Band bottom of a hexagonal array of antidots with space group P6₂

A particle in the infinite continuum has H = −∇²/(4π²) + V. The cell is spanned by two unit vectors 120° apart and a perpendicular one of length 1.6. With centres in fractional coordinates, V = 1.5 in balls of radius 0.17 centred at (4/15, 2/3, 1/3), (1/3, 0.6, 0), (0.4, 11/15, 2/3), (0.6, 4/15, 2/3), (2/3, 0.4, 0) and (11/15, 1/3, 1/3); and V = 0 elsewhere. Bound its least energy E₀.

Bounds are rounded outwards (lower ones down, upper ones up), and each term in a sum's upper bound is rounded up. Percentage widths come from the printed numbers.

The balls fill f = 6×(4π/3)×0.17³/(1.6×√3/2) ≈ 0.089112 of the cell. So ⟨V⟩ ≈ 0.133668, its variance is σ² ≈ 0.18263, and 0 ≤ E₀ ≤ 0.1337. Wave vectors are listed in the reciprocal basis, so exp(2πi G·r) is periodic for integers G = (h, j, l), and |G|² = (4/3)[h² + hj + j² + (75/256)l²]. The ground state is periodic, and every wave but the constant has kinetic energy t = |G|² ≥ 0.390625. Temple's bound is ⟨V⟩ − σ²/(0.390625 − ⟨V⟩) ≥ −0.578, no better than min V. Capping all those t at 0.390625 lowers H to 0.390625 + V minus 0.390625 times the projector on the constant. So E is a lower bound if 0.390625 + V − E is positive, with harmonic mean at least 0.390625. At E = 0.028 that mean is 1/(0.089112/1.862625 + 0.910888/0.362625) ≈ 0.39066.

The Fourier coefficients are V(G) = V f F S, where F = 3(sin x − x cos x)/x³ at x = 2π|G| × radius, and S is the mean of exp(−2πi G·r) over the centres. Let w sum |V(G)|² over a set of equivalent G, so that by Parseval the w total σ². Among the first shells, it vanishes for (0, 0, 1) and (0, 0, 2). Off the constant, H ≥ t, so by the Schur complement any E below 0.390625 with Σ w/(t − E) ≤ ⟨V⟩ − E is a lower bound. Try E = 0.0795, with F and w calculated from unrounded values:

G | count | t | x | F | S | w | w/(t − 0.0795) ≤
(1, 0, 0) | 6 | 4/3 | 1.23 | 0.856 | −0.471 | 0.01744 | 0.01391
(1, 0, 1) | 12 | 331/192 | 1.40 | 0.817 | −0.014 − 0.203i | 0.00594 | 0.00362
(1, 0, 2) | 12 | 139/48 | 1.82 | 0.706 | −0.014 + 0.203i | 0.004446 | 0.00158
(0, 0, 3) | 2 | 225/64 | 2.00 | 0.652 | 1 | 0.01520 | 0.00443
(1, 1, 0) | 6 | 4 | 2.14 | 0.612 | 0.832 | 0.02780 | 0.00710
(1, 1, 1) | 12 | 281/64 | 2.24 | 0.581 | 0.041 − 0.071i | 0.000480 | 0.00012

The remaining 0.11132, or 61% of σ², has t ≥ 931/192 and adds at most 0.02335. The total, 0.05411, is under ⟨V⟩ − E ≥ 0.05416, so E₀ ≥ 0.0795, which beats 0.028.

Now keep all waves below t = Λ, and write [g] for a function's matrix in them. Schur's bound subtracts ([V²] − [V]²)/(Λ − E) from [V]. Capping the kinetic energy at Λ replaces [V] by [1/(Λ + V − E)]⁻¹ − Λ + E, since a positive g is at least [1/g]⁻¹. Either way, E is a lower bound if t plus that matrix has no eigenvalue below E.

waves | Λ | Ritz (upper) | Schur | capped | width/(⟨V⟩ − E₀) | time
1 | 0.391 | 0.14 | −0.19 | 0.02 | 382% | 4 ms
23 | 2.90 | 0.118 | 0.071 | 0.085 | 105% | 6 ms
43 | 4.39 | 0.109 | 0.090 | 0.093 | 51% | 11 ms
135 | 8.85 | 0.1033 | 0.0988 | 0.0992 | 13% | 61 ms
391 | 52/3 | 0.1025 | 0.1006 | 0.1007 | 5.7% | 0.7 s
989 | 31.1 | 0.10222 | 0.10145 | 0.10147 | 2.4% | 9.9 s

So 0.10147 ≤ E₀ ≤ 0.10222. The table's percentages take ⟨V⟩ − E₀ as 0.031448. From 135 waves on, the width falls about as Λ^−1.4. The Ritz state has kinetic energy 0.025, and 5.2% of its weight in the balls, which fill 8.9%.

Second-order perturbation theory has Σw/t ≈ 0.01308 + 0.00345 + 0.00154 + 0.00432 + 0.00695 + 0.00011, plus at most 0.02296. Its energy, in [0.0812, 0.1043], isn't placed on either side of E₀ by these bounds.

At other strengths:

V scaled by | ⟨V⟩ | capped, one wave | E₀ from 391 waves
−1 | −0.1337 | −1.1546 | [−0.1898, −0.1860]
0.25 | 0.0334 | 0.0174 | [0.03095, 0.03110]
1 | 0.1337 | 0.0280 | [0.1007, 0.1025]
4 | 0.5347 | 0.0328 | [0.226, 0.240]